Lower bounds from smaller clusters, for charges (−2, −2, +3, +2) of masses (2, 2, 1, 1)

Four point charges move in continuous three-dimensional space, with H = Σ pᵢ²/2mᵢ + Σᵢ<ⱼ qᵢqⱼ/rᵢⱼ and ħ = 1. Particles 1 to 4 have charges −2, −2, +3, +2 and masses 2, 2, 1, 1. E is the bottom of the spectrum, at zero total momentum, with identical particles symmetric in space. Labels such as 13 name groups of particles. Bound E by splitting H.

Bounds are rounded outwards (lower ones down, upper ones up). Gaps, and percentages of them, come from the printed numbers.

If H is split into pieces, E is at least the sum of their ground energies. An attraction −g/r with kinetic energy νk²/2, where the momentum k is conjugate to the separation, has the ground energy −g²/(2ν). An isolated pair has ν = 1/mᵢ + 1/mⱼ:
attracting pairs | g | ν | energy alone
13, 23 | 6 | 1.5 | −12
14, 24 | 4 | 1.5 | −16/3

Drop the repulsions (12, 34) and divide each particle's kinetic energy equally among its attractions. Rounded down, the pairs get ν₁₃ = ν₁₄ = ν₂₃ = ν₂₄ = 0.75, so E ≥ −½[2 × 36/0.75 + 2 × 16/0.75] ≥ −69.334. Better, particle 1 gives 0.8 to 13 and 0.2 to 14; 2 gives 0.8 to 23 and 0.2 to 24; 3 gives 0.5 to 13 and 0.5 to 23; 4 gives 0.5 to 14 and 0.5 to 24. Then ν₁₃ = ν₂₃ = 0.9; ν₁₄ = ν₂₄ = 0.6, and E ≥ −½[2 × 36/0.9 + 2 × 16/0.6] ≥ −66.667.

At zero total momentum p₁ can be eliminated, and any combination Σcₙpₙ with cⱼ − cᵢ = 1 (and c₁ = 0) is conjugate to the separation of i and j. A semidefinite program picks
k₁₃ = 0.551p₂ + p₃ + 0.366p₄, ν₁₃ = 1.183
k₁₄ = 0.385p₂ + 0.255p₃ + p₄, ν₁₄ = 0.943
k₂₃ = −0.551p₂ + 0.449p₃ − 0.186p₄, ν₂₃ = 1.183
k₂₄ = −0.385p₂ − 0.13p₃ + 0.615p₄, ν₂₄ = 0.943
To three decimals, Σνk² is 0.998p₂² + 1.499p₃² + 1.499p₄² + 0.998p₂·p₃ + 0.999p₂·p₄ + 0.999p₃·p₄, and twice the kinetic energy is p₂² + 1.5p₃² + 1.5p₄² + p₂·p₃ + p₂·p₄ + p₃·p₄. Unrounded, the latter minus the former is positive semidefinite. So E ≥ −½[2 × 36/1.183 + 2 × 16/0.943] ≥ −47.399.

A triple can also keep part of a repulsion. Each takes a positive part of the kinetic form, which fixes its three ν (rounded here, with their shares of the isolated values; the rest of each is spent in triples that lack that pair). Its energy is at least inf (hφ)/φ for its Hamiltonian h and any φ > 0 (Barta). Here log φ is a polynomial of 255 terms in compactified distances, and Bernstein expansions verify the infimum. With optimized shares:
134 (and likewise 234): potential −2.4/r₁₃ − 3.32/r₁₄ + 3/r₃₄, with ν₁₃ = 0.5650 (38%), ν₁₄ = 0.9767 (65%), ν₃₄ = 0.2640 (13%). Its pair 14 alone would have −5.643, and the triple is above −5.6787.
123: potential −3.6/r₁₃ − 3.6/r₂₃ + 3.6/r₁₂, with ν₁₃ = 0.9053 (60%), ν₂₃ = 0.9053 (60%), ν₁₂ = 0.0884 (8.8%). Its pair 13 alone would have −7.158, and the triple is above −8.0713.
124: potential −0.68/r₁₄ − 0.68/r₂₄ + 0.4/r₁₂, with ν₁₄ = 0.3141 (21%), ν₂₄ = 0.3141 (21%), ν₁₂ = 0.0070 (0.70%). Its pair 14 alone would have −0.7361, and the triple is above −1.2216.
So E ≥ −2 × 5.6787 − 8.0713 − 1.2216 ≥ −20.651.

From above, 200 correlated Gaussians give E ≤ −18.576, in ball arithmetic. Relative to that energy:
pieces | E ≥ | gap | seconds
pairs, equal shares | −69.334 | 273% | –
pairs, tuned shares | −66.667 | 259% | –
pairs, mixed momenta | −47.399 | 155% | 0.02
triples | −20.651 | 11% | 58
Thus −20.651 ≤ E ≤ −18.576, from the row for triples. Triples close 93% of the gap that pairs leave.

The rest is uncertified. The triples' own trial energies add up to −20.550, so up to about 4.9% of their gap comes from bounding them, and the rest from the splitting. With the repulsions dropped, the best triples would give about −45.8. In the Gaussian state the repulsion is 7.64 (12) and 8.46 (34), or 56% of the pairs' gap of 28.823. Each triple's mean in that state exceeds its bound. The last column is the loss, relative to |E|, of the best splitting without that triple and its copies.
triple | mean | excess, over all copies | loss without it
134 (×2) | −5.0735 | 1.2104 | 62%
123 | −7.4747 | 0.5966 | 43%
124 | −0.9553 | 0.2663 | 0.56%

The relaxations' optimal ⟨1/r⟩, beside the Gaussian state's:
pairs | coupling | pairs' optimum | triples' optimum | Gaussians
12 | +4 | dropped | 1.7 | 1.91
13, 23 | −6 | 5.07 | 3.1 | 3.16
14, 24 | −4 | 4.24 | 2.3 | 1.91
34 | +6 | dropped | 1.2 | 1.41